Sharing out the kinetic energy in H₉⁸⁺ as a centred square antiprism

Nucleus 1 (charge 1) is at (0,0,0); nuclei 2–5 (charge 1) are at height z = 2, 1.75 from the z axis, at azimuths 0°, 90°, 180° and 270°; nuclei 6–9 (charge 1) are at height z = −2, 1.75 from the z axis, at azimuths 45°, 135°, 225° and 315°. They are held fixed. An electron in ℝ³, at distances r₁, …, r₉ from them, has H = −½Δ − 1/r₁ − … − 1/r₉ in atomic units. How well do fragments of fewer than 9 nuclei bound its ground energy E from below?

Bounds are rounded outwards (lower ones down, upper ones up). Gaps, and the percentages of them closed, come from the printed bounds.

The point group D₄d makes the sites within {2–9} equivalent. The distances are
site | to 1 | to 2–9
1 | – | 2.66 (×8)
2 | 2.66 | 2.47 (×2), 3.5, 4.22 (×2), 5.14 (×2)

If H is an average of Hamiltonians with charges on fewer sites, E is at least the average of their ground energies, since H's ground state is a trial state for each of these fragments. If each fragment's weight is shared among its images under D₄d, it's enough to match the total charges 1 on {1} and 8 on {2–9}. Single atoms do best with charge 9 each and the weights 1/9 and 8/9, which gives E ≥ −40.5. For more sites, a search with linear programs picks weights, and charges in steps of 0.5. Beyond pairs it skips some sets of sites, favouring the most spread out. Pairs are certified in spheroidal coordinates, larger fragments by Birman–Schwinger.

With nearest-neighbour pairs:
−½Δ − 4.5/r₁ − 4.5/r₂ (sites 2.66 apart) ≥ −11.83, weight 2/9
−½Δ − 4.5/r₂ − 4.5/r₃ (sites 2.47 apart) ≥ −11.95, weight 7/9
The charges add up: (2/9)(4.5) = 1 on {1}; (2/9)(4.5) + (7/9)(9) = 8 on {2–9}. So E ≥ −(2/9)(11.83) − (7/9)(11.95) ≥ −11.93.

With all pairs:
−½Δ − 4.5/r₁ − 4.5/r₂ (sites 2.66 apart) ≥ −11.83, weight 2/9
−½Δ − 4.5/r₂ − 4.5/r₇ (sites 5.14 apart) ≥ −11.01, weight 7/9
The charges add up: (2/9)(4.5) = 1 on {1}; (2/9)(4.5) + (7/9)(9) = 8 on {2–9}. So E ≥ −(2/9)(11.83) − (7/9)(11.01) ≥ −11.20.

With triples:
−½Δ − 3/r₁ − 3/r₂ − 3/r₇ (sites 2.66, 2.66, 5.14 apart) ≥ −6.82, weight 1/3
−½Δ − 3/r₂ − 3/r₄ − 3/r₆ (sites 3.5, 4.22, 5.14 apart) ≥ −6.28, weight 2/3
The charges add up: (1/3)(3) = 1 on {1}; (1/3)(6) + (2/3)(9) = 8 on {2–9}. So E ≥ −(1/3)(6.82) − (2/3)(6.28) ≥ −6.46.

With quadruples:
−½Δ − 2.5/r₁ − 2.5/r₂ − 2.5/r₄ − 2.5/r₆ (sites 2.66, 2.66, 2.66, 3.5, 4.22, 5.14 apart) ≥ −6.11, weight 2/5
−½Δ − 2/r₂ − 2/r₄ − 2/r₆ − 2/r₈ (sites 3.5, 4.22, 5.14, 5.14, 4.22, 3.5 apart) ≥ −3.52, weight 1/2
−½Δ − 2.5/r₂ − 2.5/r₄ − 2.5/r₆ − 2.5/r₈ ≥ −5.04, weight 1/10
The charges add up: (2/5)(2.5) = 1 on {1}; (2/5)(7.5) + (1/2)(8) + (1/10)(10) = 8 on {2–9}. So E ≥ −(2/5)(6.11) − (1/2)(3.52) − (1/10)(5.04) ≥ −4.71.

All 9 nuclei together, with 17 Sturmian shells each, give −3.5286 ≤ E ≤ −3.5256 in 3.8 s. Gaps are measured from −3.5256.
fragments | site sets tried | lower | gap/(−E) | previous gap closed | added time
atoms | 2 | −40.5 | 1049% | – | –
nearest-neighbour pairs | 2 | −11.93 | 238% | 77% | 0.2 s
all pairs | 5 | −11.20 | 218% | 9% | 0.3 s
triples | 7 | −6.46 | 83% | 62% | 14 s
quadruples | 7 | −4.71 | 34% | 60% | 31 s

By weight, the chosen pairs are 4.59 apart, against 3.61 over all 36 pairs. Searching again without one pair and its equivalents takes −11.20 to −13.29 for {1,2} and −11.34 for {2,7}. The pair bound lets each fragment choose its own state, with these uncertified moments:
state | ⟨−½Δ⟩ | ⟨1/r⟩ at 1 | ⟨1/r⟩ at 2–9
{1,2}, charges 4.5, 4.5 | 10.1 | 2.44 | 2.44
{2,7}, charges 4.5, 4.5 | 10.1 | – | 2.35
all 9 | 0.56 | 1.00 | 0.386
On average they pay 10.1 of kinetic energy for 21.3 of attraction, where the real state pays 0.56 for 4.1.

The nuclei repel by at least 10.83, so the −11.20 from all pairs, unlike the atoms' bound, puts this geometry above −0.5, the energy of hydrogen and 8 distant bare nuclei.